Casimir bounds for Cu₄ as a butterfly

All 4 sites are Cu²⁺ (s = 1/2). H = Σ J Sᵢ·Sⱼ over 5 bonds (model values, cm⁻¹):
J = 100 on 1–3, 1–4, 2–3, 2–4
J = 20 on 1–2
Bound E₀, the lowest of its 16 energies, by splitting H into solvable pieces.

Bounds are rounded outwards (lower ones down, upper ones up). Gaps come from the printed bounds.

If H is a sum of pieces, E₀ is at least the sum of their lowest eigenvalues. S(A) sums the spins on the sites A, so S(A)² = Σ s(s+1) + 2Σ Sᵢ·Sⱼ. Two such spins of sizes a and b, coupled to c (written a ⊗ b → c), have S(A)·S(B) = [c(c+1) − a(a+1) − b(b+1)]/2. Images are under the 4 symmetries generated by (3 4) and (1 2).

Minimizing each bond, E₀ ≥ −20×(1/2)×(1/2 + 1) − 4×100×(1/2)×(1/2 + 1) = −315. That would need S₁·S(2,3,4) = −3×0.75 = −2.25, below its minimum −1.25.

A star is a site with some of its neighbours. A linear program shares the couplings among stars:
  10 S₁·S(2,3,4) ≥ −10×(1/2)×(3/2 + 1) = −12.5; likewise S₂·S(1,3,4)
  90 S₁·S(3,4) ≥ −90×(1/2)×(1 + 1) = −90; likewise S₂·S(3,4)
Pairs in several pieces get their full J: 2×10 = 20 on 1–2; 90 + 10 = 100 on 1–3 (and pairs equivalent by symmetry). So E₀ ≥ −2×12.5 − 2×90 = −205. No weights do better: ⟨Sᵢ·Sⱼ⟩ = −0.25 on 1–2; −0.5 on 1–3, 1–4, 2–3, 2–4 obeys all such inequalities at this energy. But it makes S(1,2,3)² = 2.25 + 2×(−0.25 − 2×0.5) = −0.25, below its minimum 0.75.

Adding triangles:
  90 S₁·S(3,4) ≥ −90×(1/2)×(1 + 1) = −90; likewise S₂·S(3,4)
  5 S(1,2,3)² ≥ 5×(1/2)×(3/2) = 3.75; likewise S(1,2,4)²
Pairs in several pieces get their full J: 2×10 = 20 on 1–2; 90 + 10 = 100 on 1–3 (and pairs equivalent by symmetry). Subtract the squares' s(s+1) terms, 30×0.75 = 22.5. So E₀ ≥ −2×90 + 2×3.75 − 22.5 = −195.

Any state's mean energy bounds E₀ from above. A collinear state with 3, 4 down frustrates 1–2 and gives −4×25 + 5 = −95. In a coupled state Sᵢ acts as gᵢS(A) (projection theorem), with g = 1 at first. Joining A to B adds the energy K times the product S(A)·S(B), where K = Σ J gᵢgⱼ over the bonds between them:
  Align S(1,2) to 1: g = 1/2, inner bonds 20×0.25 = 5.
  Align S(3,4) to 1: g = 1/2.
  S(1,2) with S(3,4), 1 ⊗ 1 → 0: product (0 − 2 − 2)/2 = −2, K = 4×100×(1/2)×(1/2) = 100, energy −200.
So E₀ ≤ 5 − 200 = −195, with S = 0.

method | certified E₀ | relative gap to −195.00
5 bonds | ≥ −315.00 | 62%
+ 10 stars | ≥ −205.00 | 5.1%
+ 2 triangles | ≥ −195.00 | 0
SDP, ⟨O†O⟩ ≥ 0 for O linear in the spins (3 moments, <0.1 s) | ≥ −285.01 | 46%
SDP, O quadratic (5 moments, <0.1 s) | ≥ −195.0001 | <0.001%
collinear | ≤ −95.00 | 51%
coupled | ≤ −195.00 | 0

The bounds meet: E₀ = −195 cm⁻¹ exactly, and the coupled state minimizes every piece of the last split at once.